Young-diagram inequalities for an SU(3) strip with three sites, two triangles and two pentagons per cell

For each n ∈ ℤ, the sites aₙ, bₙ and cₙ have three states (colours), P swaps two sites, and

H = Σₙ [P(aₙ, bₙ) + P(cₙ, bₙ₊₁) + P(aₙ, cₙ) + P(aₙ, bₙ₊₁) + P(bₙ, cₙ) + P(cₙ, aₙ₊₂)].

Bound the ground-state energy per cell, e, in exact rationals.

Bounds are rounded outwards (lower ones down, upper ones up). The gap and percentages come from the printed bounds.

Averaged over n, let x = ⟨P(aₙ, bₙ) + P(cₙ, bₙ₊₁)⟩/2, y = ⟨P(aₙ, cₙ)⟩, z = ⟨P(aₙ, bₙ₊₁) + P(bₙ, cₙ)⟩/2 and u = ⟨P(cₙ, aₙ₊₂)⟩, so that e = 2x + y + 2z + u. A block here is two groups of sites, with one coupling inside each and one between them. The sum P(A) of all swaps in a group equals Σ(column − row) over the boxes of its Young diagram, which has at most three rows and is written by row lengths. The swaps across are P(A; B) = P(A ∪ B) − P(A) − P(B), and α⊗β → γ gives the diagrams of A, B and A ∪ B. A block's lowest level, averaged over its images under the lattice's symmetries, is a linear inequality on the means, and a linear program combines these.

Single bonds give x ≥ −1, y ≥ −1, z ≥ −1 and u ≥ −1, so e ≥ −2 − 1 − 2 − 1 = −6. Such blocks of three gain nothing in x, y, z and u alone.

Blocks of four sites:
- P(a₁, b₂, a₃; c₁) is least for [21]⊗[1] → [211], at −2 − 0 = −2, so x + y + u ≥ −2 (the last optimum had −3).
- P(a₁, c₁; b₁, b₂) is least for [11]⊗[2] → [211], at −2 + 1 − 1 = −2, tied with [2]⊗[11] → [211] and [2]⊗[2] → [22], so x + z ≥ −1 (was −2).
- P(a₁, b₁, a₃; c₁) is least for [21]⊗[1] → [211], at −2 − 0 = −2, so y + z + u ≥ −2 (was −3).
Then e = (1/2)(x + y + u) + (3/2)(x + z) + (1/2)(y + z + u) ≥ −1 − 3/2 − 1 = −7/2 = −3.5. An optimal point is x = −1/2, y = −1/2, z = −1/2, u = −1.

Blocks of five sites:
- P(a₁, b₁, b₂, a₃; c₁) is least for [22]⊗[1] → [221], at −2 − 0 = −2, tied with [31]⊗[1] → [311], so x + y + z + u ≥ −2 (was −5/2).
Then e = (x + y + z + u) + (x + z) ≥ −2 − 1 = −3. An optimal point is x = −1, y = −1/2, z = 0, u = −1/2. Such blocks of six gain nothing in x, y, z and u alone.

All two-group blocks of up to six among nine consecutive sites (ordered a₁, b₁, c₁, a₂, …), with 17 unknowns, stay at −3.

From above, take products of antisymmetrized blocks. A swap is −1 inside one, and between blocks its mean is the chance of equal colours. Periods of 1, 2, 3 and 4 cells were searched.
- Single sites, repeated every cell: give colour 1 to a₁, colour 2 to b₁ and colour 3 to c₁. Then x = 0, y = 0, z = 0 and u = 0, so e ≤ 0.
- Pairs, repeated every cell: antisymmetrize b₁c₁ in colours {1, 2}; give colour 3 to a₁. Then x = (0 + 1/2)/2 = 1/4, y = 0, z = (−1 + 0)/2 = −1/2 and u = 0, so e ≤ −1/2 = −0.5.
- Up to three sites, repeated every cell: antisymmetrize a₁b₁c₁ in a singlet. Then x = (−1 + 1/3)/2 = −1/3, y = −1, z = (−1 + 1/3)/2 = −1/3 and u = 1/3, so e ≤ −2.

Numerically, weighted clusters of 9 sites certify e ≥ −2.741 (0.9 s for the best cluster tried), and a matrix-product state of bond dimension 32 certifies e ≤ −2.332 (4 s). The gap between the rational bounds −3 and −2 is 1.00, about 23% of the best upper bound's depth below the infinite-temperature energy of 2.

The matrix-product state has x = −0.379, y = −0.920, z = −0.364 and u = 0.074 (uncertified).

With coupling J on the u bonds, e = 2x + y + 2z + Ju. The inequalities above give:

J | optimal x, y, z, u | e ≥
0 to 1 | −2/3, −1, −1/3, 0 | −3
1 to 4 | −1, 0, 0, −1 | −2 − J